Band bottom of a hexagonal array of quantum dots with plane group p6mm

A particle in the infinite continuum has H = −∇²/(4π²) + V. The cell is spanned by two unit vectors 120° apart. With centres in fractional coordinates, V = −6 in discs of radius 0.08 centred at (0, 0.35), (0, 0.65), (0.35, 0), (0.35, 0.35), (0.65, 0) and (0.65, 0.65); and V = 0 elsewhere. Bound its least energy E₀.

Bounds are rounded outwards (lower ones down, upper ones up), and each term in a sum's upper bound is rounded up. Percentage widths come from the printed numbers.

The discs fill f = 6×π×0.08²/(√3/2) ≈ 0.1393 of the cell. So ⟨V⟩ ≈ −0.8358, its variance is σ² ≈ 4.316, and −6 ≤ E₀ ≤ −0.835. Wave vectors are listed in the reciprocal basis, so exp(2πi G·r) is periodic for integers G = (h, j), and |G|² = (4/3)[h² + hj + j²]. The ground state is periodic, and every wave but the constant has kinetic energy t = |G|² ≥ 4/3. Temple's bound fails, since 4/3 − 6 doesn't exceed ⟨V⟩. Capping all those t at 4/3 lowers H to 4/3 + V minus 4/3 times the projector on the constant. So E is a lower bound if 4/3 + V − E is positive, with harmonic mean at least 4/3. At E = −4.895 that mean is 1/(0.1393/(4/3 − 1.105) + 0.8607/(4/3 + 4.895)) ≈ 1.3364.

The Fourier coefficients are V(G) = V f F S, where F = 2J₁(x)/x at x = 2π|G| × radius, and S is the mean of exp(−2πi G·r) over the centres. Let w sum |V(G)|² over a set of equivalent G, so that by Parseval the w total σ². Off the constant, H ≥ t − 6, so by the Schur complement any E below −14/3 with Σ w/(t − 6 − E) ≤ ⟨V⟩ − E is a lower bound. Try E = −4.671, with F and w calculated from unrounded values:

G | count | t | x | F | S | w | w/(t − 1.329) ≤
(1, 0) | 6 | 4/3 | 0.58 | 0.958 | −0.059 | 0.013188 | 3.0434
(1, 1) | 6 | 4 | 1.01 | 0.879 | −0.495 | 0.7928 | 0.2969
(2, 0) | 6 | 16/3 | 1.16 | 0.841 | 0.127 | 0.0480 | 0.0120
(2, 1) | 12 | 28/3 | 1.54 | 0.733 | 0.018 | 0.00147 | 0.0002
(3, 0) | 6 | 12 | 1.74 | 0.666 | 0.967 | 1.740 | 0.1631
(2, 2) | 6 | 16 | 2.01 | 0.573 | −0.476 | 0.3114 | 0.0213
(3, 1) | 12 | 52/3 | 2.09 | 0.544 | −0.149 | 0.0547 | 0.0035
(4, 0) | 6 | 64/3 | 2.32 | 0.462 | −0.206 | 0.0379 | 0.0019

The remaining 1.317, or 31% of σ², has t ≥ 76/3 and adds at most 0.0549. The total, 3.5972, is under ⟨V⟩ − E ≥ 3.8352, so E₀ ≥ −4.671, which beats −4.895.

In real space, cut out a disc of radius 0.15 around each dot, with a free (Neumann) wall, which can only lower the energy. These don't overlap, and H ≥ 0 between them. At E = −2.102 the radial solution J₀(qr) has q ≈ 12.405, no node, and u′/u ≈ −7.06 at r = 0.08. The outer solution, with decay rate 9.110 and no slope at the wall, has the lower value −7.07 there. Joined, they make a positive u with Hu ≥ Eu, so E₀ ≥ −2.102, which is better than −4.671.

Now keep all waves below t = Λ, and write [g] for a function's matrix in them. Schur's bound subtracts ([V²] − [V]²)/(Λ − 6 − E) from [V]. Capping the kinetic energy at Λ replaces [V] by [1/(Λ + V − E)]⁻¹ − Λ + E, since a positive g is at least [1/g]⁻¹. Either way, E is a lower bound if t plus that matrix has no eigenvalue below E.

waves | Λ | Ritz (upper) | Schur | capped | width/(⟨V⟩ − E₀) | time
1 | 4/3 | −0.83 | −5.58 | −4.90 | 722% | 3 ms
7 | 4 | −0.84 | −3.69 | −3.10 | 401% | 3 ms
19 | 28/3 | −1.05 | −2.10 | −1.85 | 142% | 3 ms
73 | 28 | −1.35 | −1.48 | −1.46 | 20% | 7 ms
199 | 76 | −1.393 | −1.414 | −1.413 | 3.5% | 35 ms
595 | 676/3 | −1.3993 | −1.4030 | −1.4030 | 0.66% | 0.5 s

So −1.4030 ≤ E₀ ≤ −1.3993. The table's percentages take ⟨V⟩ − E₀ as 0.5635. From 73 waves on, the width falls about as Λ^−1.6. The Ritz state has kinetic energy 0.71, and 35% of its weight in the discs, which fill 14%.

Second-order perturbation theory has Σw/t ≈ 0.0099 + 0.1982 + 0.0090 + 0.0002 + 0.1450 + 0.0195 + 0.0032 + 0.0018, plus at most 0.0520. Its energy, in [−1.275, −1.222], is provably too high.

At other strengths:

V scaled by | ⟨V⟩ | capped, one wave | E₀ from 199 waves
−1 | 0.836 | 0.155 | [0.5418, 0.5477]
0.25 | −0.209 | −0.618 | [−0.2373, −0.2364]
1 | −0.836 | −4.895 | [−1.413, −1.393]
4 | −3.343 | −22.862 | [−13.40, −13.07]